Temple–Kato bounds from the top down for a hindered plane rotor

(a) A plane rotor has H = −d²/dθ² + V with V = (1/2) cos 2θ, on 2π-periodic functions and in units of its rotational constant. E₀ < E₁ < … are its levels among states odd in θ. Starting from a crude lower bound on E₂, enclose E₁ and then E₀.
(b) As in (a), with V = cos 2θ.
(c) As in (a), with V = 2 cos 2θ.

Bounds are rounded outwards (lower ones down, upper ones up), and energy variances are rounded up. Gaps and percentages come from the rounded numbers as printed.

(a) Writing ψ = f(θ) sin θ turns H into −∇² + V on f, where ∇²f = f″ + 2f′ cot θ, with weight sin²θ, and V gains the constant 1. With c = cos θ ∈ [−1, 1] and the constant 1 included, V = c² + 1/2.

Without V, level n is n(n + 2). Since
  V − 1/2 = c² ≥ 0
min–max gives E₂ ≥ 8 + 1/2 = 17/2.

Write η for a state's mean energy and σ² for its variance. For χ = c − c³/12, (H − 4)χ = c³/24 − c⁵/12. Averaging over the normalized measure, ⟨cⁿ⁺²⟩/⟨cⁿ⟩ = (n + 1)/(n + 4) and odd moments vanish, so ⟨c²⟩ = 1/4, ⟨c⁴⟩ = 1/8, ⟨c⁶⟩ = 5/64, ⟨c⁸⟩ = 7/128 and ⟨c¹⁰⟩ = 21/512. Then
  ‖χ‖² = ⟨c⁶/144 − c⁴/6 + c²⟩ = 5/9216 − 1/48 + 1/4 = 2117/9216
  (χ, (H − 4)χ) = ⟨c⁸/144 − 25c⁶/288 + c⁴/24⟩ = 7/18432 − 125/18432 + 1/192 = −11/9216
  ‖(H − 4)χ‖² = ⟨c¹⁰/144 − c⁸/144 + c⁶/576⟩ = 7/24576 − 7/18432 + 5/36864 = 1/24576
so η₁ = 4 + (−11/9216)/(2117/9216) = 8457/2117 and σ₁² = (1/24576)/(2117/9216) − (11/2117)² < 0.000151. As (H − E₁)(H − 17/2) ≥ 0, E₁ ≥ 8457/2117 − 0.000151/(17/2 − 8457/2117) > 3.994770.

Now E₁ ≥ 31/8 serves in Temple's inequality for the lowest level. For f = 1 − c²/8, (H − 1)f = −c⁴/8 + c²/16 − 1/4. With the same moments,
  ‖f‖² = ⟨c⁴/64 − c²/4 + 1⟩ = 1/512 − 1/16 + 1 = 481/512
  (f, (H − 1)f) = ⟨c⁶/64 − 17c⁴/128 + 3c²/32 − 1/4⟩ = 5/4096 − 17/1024 + 3/128 − 1/4 = −991/4096
  ‖(H − 1)f‖² = ⟨c⁸/64 − c⁶/64 + 17c⁴/256 − c²/32 + 1/16⟩ = 7/8192 − 5/4096 + 17/2048 − 1/128 + 1/16 = 513/8192
so η = 1 + (−991/4096)/(481/512) = 2857/3848 and σ² = (513/8192)/(481/512) − (991/3848)² < 0.000334. Thus E₀ ≥ 2857/3848 − 0.000334/(31/8 − 2857/3848) > 0.742356.

Since E₀ ≤ 2857/3848, also (H − 2857/3848)(H − E₁) ≥ 0, and χ gives Kato's E₁ ≤ 8457/2117 + 0.000151/(8457/2117 − 2857/3848) < 3.994851.

So 0.742356 ≤ E₀ ≤ 0.742464, a gap of 0.0087% of the height above the bottom of the well (1.24). Numerically (uncertified) E₀ ≈ 0.7424288. On the same scale the lower bound misses it by 0.0059%, and the upper by 0.0028%. The interval 3.994770 ≤ E₁ ≤ 3.994851, around the numerical 3.9947931, is 0.0025% of the numerical spacing.

(b) With c = cos θ ∈ [−1, 1] and the constant 1 included, V = 2c².

Without V, level n is n(n + 2). Since
  V = 2c² ≥ 0
min–max gives E₂ ≥ 8.

For χ = c − 4c³/25, (H − 4)χ = −8c⁵/25 + 6c³/25 − c/25. Averaging over the normalized measure, ⟨cⁿ⁺²⟩/⟨cⁿ⟩ = (n + 1)/(n + 4) and odd moments vanish, so ⟨c²⟩ = 1/4, ⟨c⁴⟩ = 1/8, ⟨c⁶⟩ = 5/64, ⟨c⁸⟩ = 7/128 and ⟨c¹⁰⟩ = 21/512. Then
  ‖χ‖² = ⟨16c⁶/625 − 8c⁴/25 + c²⟩ = 1/500 − 1/25 + 1/4 = 53/250
  (χ, (H − 4)χ) = ⟨32c⁸/625 − 224c⁶/625 + 154c⁴/625 − c²/25⟩ = 7/2500 − 7/250 + 77/2500 − 1/100 = −11/2500
  ‖(H − 4)χ‖² = ⟨64c¹⁰/625 − 96c⁸/625 + 52c⁶/625 − 12c⁴/625 + c²/625⟩ = 21/5000 − 21/2500 + 13/2000 − 3/1250 + 1/2500 = 3/10000
so η₁ = 4 + (−11/2500)/(53/250) = 2109/530 and σ₁² = (3/10000)/(53/250) − (11/530)² < 0.000985. As (H − E₁)(H − 8) ≥ 0, E₁ ≥ 2109/530 − 0.000985/(8 − 2109/530) > 3.97900.

Now E₁ ≥ 31/8 serves in Temple's inequality for the lowest level. For f = 1 − 5c²/24, Hf = −5c⁴/12 + c²/3 + 5/12. With the same moments,
  ‖f‖² = ⟨25c⁴/576 − 5c²/12 + 1⟩ = 25/4608 − 5/48 + 1 = 4153/4608
  (f, Hf) = ⟨25c⁶/288 − 35c⁴/72 + 71c²/288 + 5/12⟩ = 125/18432 − 35/576 + 71/1152 + 5/12 = 869/2048
  ‖Hf‖² = ⟨25c⁸/144 − 5c⁶/18 − 17c⁴/72 + 5c²/18 + 25/144⟩ = 175/18432 − 25/1152 − 17/576 + 5/72 + 25/144 = 1237/6144
so η = (869/2048)/(4153/4608) = 7821/16612 and σ² = (1237/6144)/(4153/4608) − (7821/16612)² < 0.00174. Thus E₀ ≥ 7821/16612 − 0.00174/(31/8 − 7821/16612) > 0.47029.

Since E₀ ≤ 7821/16612, also (H − 7821/16612)(H − E₁) ≥ 0, and χ gives Kato's E₁ ≤ 2109/530 + 0.000985/(2109/530 − 7821/16612) < 3.97953.

So 0.47029 ≤ E₀ ≤ 0.47081, a gap of 0.035% of the height above the bottom of the well (1.47). Numerically (uncertified) E₀ ≈ 0.470654. On the same scale the lower bound misses it by 0.025%, and the upper by 0.011%. The interval 3.97900 ≤ E₁ ≤ 3.97953, around the numerical 3.979189, is 0.015% of the numerical spacing.

(c) With c = cos θ ∈ [−1, 1] and the constant 1 included, V = 4c² − 1.

Without V, level n is n(n + 2). Since
  V + 1 = 4c² ≥ 0
min–max gives E₂ ≥ 8 − 1 = 7.

For χ = c − 3c³/10, (H − 4)χ = −6c⁵/5 + c³ − c/5. Averaging over the normalized measure, ⟨cⁿ⁺²⟩/⟨cⁿ⟩ = (n + 1)/(n + 4) and odd moments vanish, so ⟨c²⟩ = 1/4, ⟨c⁴⟩ = 1/8, ⟨c⁶⟩ = 5/64, ⟨c⁸⟩ = 7/128 and ⟨c¹⁰⟩ = 21/512. Then
  ‖χ‖² = ⟨9c⁶/100 − 3c⁴/5 + c²⟩ = 9/1280 − 3/40 + 1/4 = 233/1280
  (χ, (H − 4)χ) = ⟨9c⁸/25 − 3c⁶/2 + 53c⁴/50 − c²/5⟩ = 63/3200 − 15/128 + 53/400 − 1/20 = −3/200
  ‖(H − 4)χ‖² = ⟨36c¹⁰/25 − 12c⁸/5 + 37c⁶/25 − 2c⁴/5 + c²/25⟩ = 189/3200 − 21/160 + 37/320 − 1/20 + 1/100 = 11/3200
so η₁ = 4 + (−3/200)/(233/1280) = 4564/1165 and σ₁² = (11/3200)/(233/1280) − (96/1165)² < 0.0121. As (H − E₁)(H − 7) ≥ 0, E₁ ≥ 4564/1165 − 0.0121/(7 − 4564/1165) > 3.91367.

Now E₁ ≥ 19/5 serves in Temple's inequality for the lowest level. For f = 1 − 2c²/5, Hf = −8c⁴/5 + 6c²/5 − 1/5. With the same moments,
  ‖f‖² = ⟨4c⁴/25 − 4c²/5 + 1⟩ = 1/50 − 1/5 + 1 = 41/50
  (f, Hf) = ⟨16c⁶/25 − 52c⁴/25 + 32c²/25 − 1/5⟩ = 1/20 − 13/50 + 8/25 − 1/5 = −9/100
  ‖Hf‖² = ⟨64c⁸/25 − 96c⁶/25 + 52c⁴/25 − 12c²/25 + 1/25⟩ = 7/50 − 3/10 + 13/50 − 3/25 + 1/25 = 1/50
so η = (−9/100)/(41/50) = −9/82 and σ² = (1/50)/(41/50) − (9/82)² = 83/6724. Thus E₀ ≥ −9/82 − (83/6724)/(19/5 + 9/82) = −181/1603 > −0.11292.

Since E₀ ≤ −9/82, also (H + 9/82)(H − E₁) ≥ 0, and χ gives Kato's E₁ ≤ 4564/1165 + 0.0121/(4564/1165 + 9/82) < 3.92061.

So −0.11292 ≤ E₀ ≤ −0.10975, a gap of 0.17% of the height above the bottom of the well (1.89). Numerically (uncertified) E₀ ≈ −0.110249. On the same scale the lower bound misses it by 0.14%, and the upper by 0.026%. The interval 3.91367 ≤ E₁ ≤ 3.92061, around the numerical 3.917025, is 0.17% of the numerical spacing.